Two-electron density-matrix bounds for HNAl, (7e, 7o)

The model geometry is Cs, with these bond lengths in Å: Al–N 1.75; N–H 1.02. Angle: H–N–Al 138°. H is the Coulomb Hamiltonian of 7 electrons in the 7 natural orbitals of a ²A′ CASSCF/def2-TZVP solution, with 7 inner orbitals (6 a′, 1 a″) kept full. This finite model is defined by its integrals in double precision, and its lower bounds say nothing about the continuum.

Orbitals (Cs labels; main atomic weights):
1 (a′): σ(Al–N); N 2p 42%, N 2s 31%
2 (a″): π(Al–N); N 2p 79%, Al 3p 19%
3 (a′): mixed; N 2p 43%, Al 3s 40%
4 (a′): mixed; N 2p 35%, Al 3p 32%, Al 3s 31%
5 (a′): in-plane π*(Al–N); Al 3p 65%, N 2p 22%, non-valence 11%
6 (a″): π*(Al–N); Al 3p 57%, N 2p 20%, non-valence 23%
7 (a′): σ*(Al–N); Al 3p 47%, Al 3s 11%, non-valence 21%

The determinant Φ with occupations |2221000⟩ and unpaired spins up lies at −296.8830 hartree. E is H's lowest doublet eigenvalue, in millihartree (mEh) from there, and −E will be called the correlation energy. How closely does each positivity condition bound E, and what does it forbid?

Energy bounds are rounded outwards (lower ones down, upper ones up). The gaps and percentages that follow come from the printed numbers, and are rounded down where marked ≥.

⟨H⟩ is linear in the one- and two-electron density matrices (the moments), so its minimum under conditions that every state obeys is a lower bound, here certified in interval arithmetic. The minimizing moments are called the optimum. With annihilators a, occupations n = a†a and their total N, ⟨B†B⟩ ≥ 0 for any linear combination B of monomials aa (D), a†a† (Q) or a†a (G). For aaa (T1) or a†aa (T2), the three-electron terms cancel in ⟨B†B + BB†⟩ ≥ 0. With S_z = S = 1/2, the sum rules are ⟨X(N↑ − 4)⟩ = ⟨X(N↓ − 3)⟩ = ⟨XS₊⟩ = 0 for X = 1 or a†a. They fix 6 ↑↑, 12 ↑↓ and 3 ↓↓ electron pairs, and 3, 12 and 6 hole pairs. The 923 distinct moments fill blocks of these sizes.
operators | A′ | A″
D, Q, ΔS_z = 0 | 29 | 20
D, Q, ΔS_z = ±1 | 11 | 10
G, ΔS_z = 0 | 58 | 40
G, ΔS_z = ±1 | 29 | 20
T1, ΔS_z = ±1/2 | 75 | 72
T1, ΔS_z = ±3/2 | 15 | 20
T2, ΔS_z = ±1/2 | 260 | 230
T2, ΔS_z = ±3/2 | 75 | 72

H couples Φ by V = 88 mEh to a function with occupations |2211100⟩ that lies Δ = 442 above it, so those two alone reach about Δ/2 − √(V² + Δ²/4) = −17. Full CI (404 ²A′ functions) gives a state Ψ with the leading weights |2221000⟩ 0.910, |2211100⟩ 0.018, |2201200⟩ 0.011, |2021020⟩ 0.011, |2111110⟩ 0.0085, |2112010⟩ 0.0071 and occupations 1.977, 1.945, 1.920, 1.009, 0.070, 0.055, 0.024. Ψ proves E ≤ −110.891 and is numerically exact, so a lower bound's gap to that is its own slack. Among cheaper upper bounds, CISD (89 functions) gives −102.1, CISDT (239 functions) gives −105.8 and CISDTQ (361 functions) gives −110.68, with excitations counted by orbital occupations.

In the ladder, Pauli caps each spin orbital at one electron. An eigenvalue is the least value of a condition's mean square over B with coefficients of norm 1, and the last column has those below −10⁻⁵ of the next two conditions, at each optimum.
conditions | E ≥ | gap | gap over −E | seconds | eigenvalues
D | −2864 | 2753.109 | 2483% | 0.4 | Q −2.5, G −8.8
D+Pauli | −2060 | 1949.109 | 1758% | 0.3 | Q −1.0, G −4.0
DQ | −689 | 578.109 | 521% | 0.4 | G −1.3, T1 −0.36
DG | −128.21 | 17.319 | 16% | 0.5 | Q −0.043, T1 −0.040
DQG | −121.74 | 10.849 | 9.8% | 0.6 | T1 −0.011, T2 −0.014
DQG+T1 | −115.32 | 4.429 | 4.0% | 1.0 | T2 −0.0034
DQG+T2 | −111.577 | 0.686 | 0.62% | 6.6 | T1 −0.00004
DQG+T1+T2 | −111.576 | 0.685 | 0.62% | 7.6 | –

D alone lets orbital 1 [σ(Al–N)] hold 2.96 electrons, and Pauli closes 29% of the D gap.

The D+Pauli optimum violates Q, for example on orbitals 3, 4 [mixed]. For B = a†₃↑a†₄↑, B†B = (1−n₃↑)(1−n₄↑) = 1 − n₃↑ − n₄↑ + n₃↑n₄↑ has the rounded mean 0.000 in Ψ, but −0.547 in that optimum. In all, Q closes 70% of the D+Pauli gap. Imposing this inequality alone gives E ≥ −2053, or 0.5% of the gain from Q. All of Q on these 2 orbitals gives E ≥ −1853, or 15% of that gain.

The DQ optimum violates G, for example on orbital 6 [π*(Al–N)]. For B = a†₆↑a₆↓, B†B = (1−n₆↑)n₆↓ = n₆↓ − n₆↑n₆↓ has the mean 0.012 in Ψ, but −0.043 in that optimum. In all, G closes 98% of the DQ gap. Imposing this inequality alone gains next to nothing.

The DG optimum violates Q, for example on orbitals 2 [π(Al–N)] and 6 [π*(Al–N)]. Take B₁ = a†₆↑a†₆↓ and B₂ = a†₂↑a†₂↓.
rounded mean of | Ψ | DG
B₁†B₁ = (1−n₆↑)(1−n₆↓) = 1 − n₆↑ − n₆↓ + n₆↑n₆↓ | 0.959 | 0.956
B₂†B₂ = (1−n₂↑)(1−n₂↓) = 1 − n₂↑ − n₂↓ + n₂↑n₂↓ | 0.014 | 0.008
B₁†B₂ = a₆↓a₆↑a†₂↑a†₂↓ = a†₂↑a†₂↓a₆↓a₆↑ | −0.109 | −0.127
In the last column the cross term's size exceeds the Cauchy–Schwarz limit √(0.956×0.008) = 0.087. For B = B₁ + 6B₂, ⟨B†B⟩ = 0.956 + 36×0.008 − 12×0.127 = −0.280, against 0.155 in Ψ. In all, Q closes 37% of the DG gap. Imposing this 2×2 block alone gives E ≥ −128.04, or 2.6% of the gain from Q. All of Q on these 2 orbitals gives E ≥ −127.93, or 4.3% of that gain.

The DQG optimum violates T1, for example on orbitals 2 [π(Al–N)] and 6 [π*(Al–N)]. For B = a₆↑a₂↓a₂↑ (braces are anticommutators), {B†, B} = n₂↑n₂↓n₆↑ + (1−n₂↑)(1−n₂↓)(1−n₆↑) = 1 − n₂↑ − n₂↓ − n₆↑ + n₂↑n₂↓ + n₂↑n₆↑ + n₂↓n₆↑ has the mean 0.001 in Ψ, but −0.004 in that optimum. In all, T1 closes 59% of the DQG gap. Imposing this inequality alone gives E ≥ −121.70, or 0.6% of the gain from T1. All of T1 on these 2 orbitals gives E ≥ −121.60, or 2.2% of that gain.

The DQG optimum violates T2, for example on orbitals 2 [π(Al–N)], 4 [mixed], 5 [in-plane π*(Al–N)] and 6 [π*(Al–N)]. Take B₁ = a†₄↓a₆↓a₂↑ and B₂ = a†₅↑a₆↑a₂↑.
rounded mean of | Ψ | DQG
{B₁†, B₁} = n₂↑(1−n₄↓)n₆↓ + (1−n₂↑)n₄↓(1−n₆↓) = n₄↓ − n₂↑n₄↓ + n₂↑n₆↓ − n₄↓n₆↓ | 0.0151 | 0.0153
{B₂†, B₂} = n₂↑(1−n₅↑)n₆↑ + (1−n₂↑)n₅↑(1−n₆↑) | 0.0038 | 0.0026
{B₁†, B₂} = −[n₂↑ + (1−n₂↑)]a†₅↑a†₆↓a₆↑a₄↓ = −a†₅↑a†₆↓a₆↑a₄↓ | 0.0034 | 0.0104
In the last column the cross term's size exceeds the Cauchy–Schwarz limit √(0.0153×0.0026) = 0.0063. For B = B₁ − 2B₂, ⟨B†B + BB†⟩ = 0.0153 + 4×0.0026 − 4×0.0104 = −0.0159, against 0.0167 in Ψ. In all, T2 closes 94% of the DQG gap. Imposing this 2×2 block alone gives E ≥ −121.71, or 0.3% of the gain from T2. All of T2 on these 4 orbitals gives E ≥ −121.45, or 2.9% of that gain.

T2 closes 85% of the DQG+T1 gap. Its eigenvalue −0.0034 at that optimum belongs to B = 0.45 n₆↓a₂↓ + 0.30 n₆↑a₂↓ + 0.22 n₅↑a₂↓ + 0.21 a†₃↓a₄↓a₂↓ + 0.21 n₇↑a₂↓ + …

The optima's moments, here and above, are uncertified. In this selection, n with no arrow counts both spins, and S is an orbital's spin.
rounded mean of | Ψ | DQG+T1+T2 | DQG+T1 | DQG | DQ
n₁ | 1.977 | 1.976 | 1.974 | 1.972 | 1.652
n₂ | 1.945 | 1.943 | 1.928 | 1.896 | 1.484
n₃ | 1.920 | 1.919 | 1.912 | 1.901 | 1.438
n₄ | 1.009 | 1.010 | 1.023 | 1.055 | 1.299
n₅ | 0.070 | 0.071 | 0.075 | 0.082 | 0.443
n₆ | 0.055 | 0.057 | 0.061 | 0.067 | 0.379
n₇ | 0.024 | 0.025 | 0.026 | 0.029 | 0.305
a†₆↑a†₆↓a₂↓a₂↑ | −0.109 | −0.111 | −0.116 | −0.116 | −0.307
a†₅↑a†₅↓a₃↓a₃↑ | −0.106 | −0.107 | −0.109 | −0.120 | −0.236
a†₇↑a†₇↓a₁↓a₁↑ | −0.058 | −0.058 | −0.063 | −0.073 | −0.170
S₂·S₆ | −0.016 | −0.015 | −0.016 | −0.015 | 0.014
S₄·S₅ | −0.011 | −0.010 | −0.012 | −0.013 | 0.016

So −111.576 ≤ E ≤ −110.891. CISD provably holds at least 102.1/121.74 ≥ 83.8% of the correlation energy by DQG, and 102.1/111.576 ≥ 91.5% by DQG+T1+T2.